Random pinning in a harmonic zigzag chain: the zero-point energy

Atoms of mass 1 on the infinite zigzag chain (short bonds join i to i + 1, and long bonds i to i + 2) have one displacement x each. A site has 2 short bonds and 2 long bonds. A bond costs ½K(x_i − x_j)², with K = 2 (short) and 1 (long), and each site has a tether 4x². Independently, with probability 1/2, each tether has its stiffness multiplied by 4.
Bound the quantum ground-state energy per atom, e, with ħ = 1.

Bounds and ranges, including those in percent, are rounded outwards (lower ends down, upper ends up). Gaps and other percentages come from the printed bounds.

Let ξ = 1 or 4 be the factor on a tether's stiffness, so that ξ_k = ⟨ξᵏ⟩ = 5/2, 17/2, 65/2, 257/2. With D the force-constant matrix in mass-weighted coordinates, e = ½ tr √D per atom. This is 1.857374 to 1.857375 if every ξ = 1, and 3.079442 to 3.079443 if every ξ = 4. It is jointly concave in the ξ's and, as a trace norm, jointly convex in their square roots. By Jensen's inequality, the uniform crystal with ξ = 5/2 gives e ≤ 2.545, and that with ξ = 9/4 = ⟨√ξ⟩² gives e ≥ 2.443. Raising one ξ lowers D^(−1/2), and with it the slope of e in any other, so e is also concave in the probability. Two pure domains thus give e ≥ 1/2 × 1.857374 + 1/2 × 3.079442 ≥ 2.468.

At most μ₀ = 1 mode per atom can have ω > 0. The moments μ_k = tr Dᵏ per atom are sums over closed walks on the atoms. Staying has the weight (6 + 8ξ)/m, and stepping along a bond −K/m. Using one tether j times brings a factor ξ_j:
μ₁ = 6 + 8ξ₁ = 26
μ₂ = 46 + 96ξ₁ + 64ξ₂ = 830
μ₃ = 372 + 1104ξ₁ + 1152ξ₂ + 512ξ₃ = 29564
μ₄ = 3078 + 11904ξ₁ + 16384ξ₂ + 1280ξ₁² + 12288ξ₃ + 4096ξ₄ = 1105798

Now 2e sums ω over the modes, and μ_k sums ω²ᵏ. By Hölder's inequality, e ≤ ½√(μ₀μ₁) ≤ 2.5496 and e ≥ ½√(μ₁³/μ₂) ≥ 2.3008. Polynomials that are nonnegative for ω ≥ 0 and have no odd power beyond ω, summed over the modes, do better:
(ω − 4)²(ω − 6)²(ω² + 20ω + 124) = ω⁶ − 128ω⁴ + 9328ω² − 48000ω + 71424 ≥ 0, so 96000e ≤ 71424μ₀ + 9328μ₁ − 128μ₂ + μ₃, or e ≤ 2.4717.
ω(ω − 4)²(ω − 6)²(31ω³ + 620ω² + 4444ω + 12000) = 31ω⁸ − 3368ω⁶ + 137968ω⁴ − 3200256ω² + 6912000ω ≥ 0, so 13824000e ≥ 3200256μ₁ − 137968μ₂ + 3368μ₃ − 31μ₄, or e ≥ 2.4584.

Such polynomials with n double roots need the moments up to μ_2n, and the best roots are Gauss nodes. The moments are exact, from an expansion in the fluctuations of ξ with the listed number of terms.
n | μ_2n/μ_(2n−1) | terms | e ≥ | e ≤ | gap/upper bound | seconds from n − 1 to n
2 | 37.4 | 18 | 2.4632 | 2.4708 | 0.31% | 0.004
3 | 38.6 | 50 | 2.46837 | 2.46978 | 0.057% | 0.003
4 | 38.9 | 126 | 2.469572 | 2.469634 | 0.0025% | 0.004
5 | 39.1 | 297 | 2.469616 | 2.469630 | 0.00057% | 0.008
6 | 39.2 | 681 | 2.469628 | 2.469629 | 0.000040% | 0.009
In all, 2.469628 ≤ e ≤ 2.469629.

The random mixture lies 0.049% to 0.050% above two pure domains. At other probabilities, with n = 15:
probability | μ₁ | μ₂ | e ≥ | e ≤ | excess over domains
0.1 | 16.4 | 330.8 | 1.980036 | 1.980037 | 0.022% to 0.024%
0.25 | 20 | 518 | 2.163826 | 2.163827 | 0.043% to 0.044%
0.75 | 32 | 1142 | 2.774821 | 2.774822 | 0.032% to 0.033%
0.9 | 35.6 | 1329.2 | 2.957660 | 2.957661 | 0.014% to 0.015%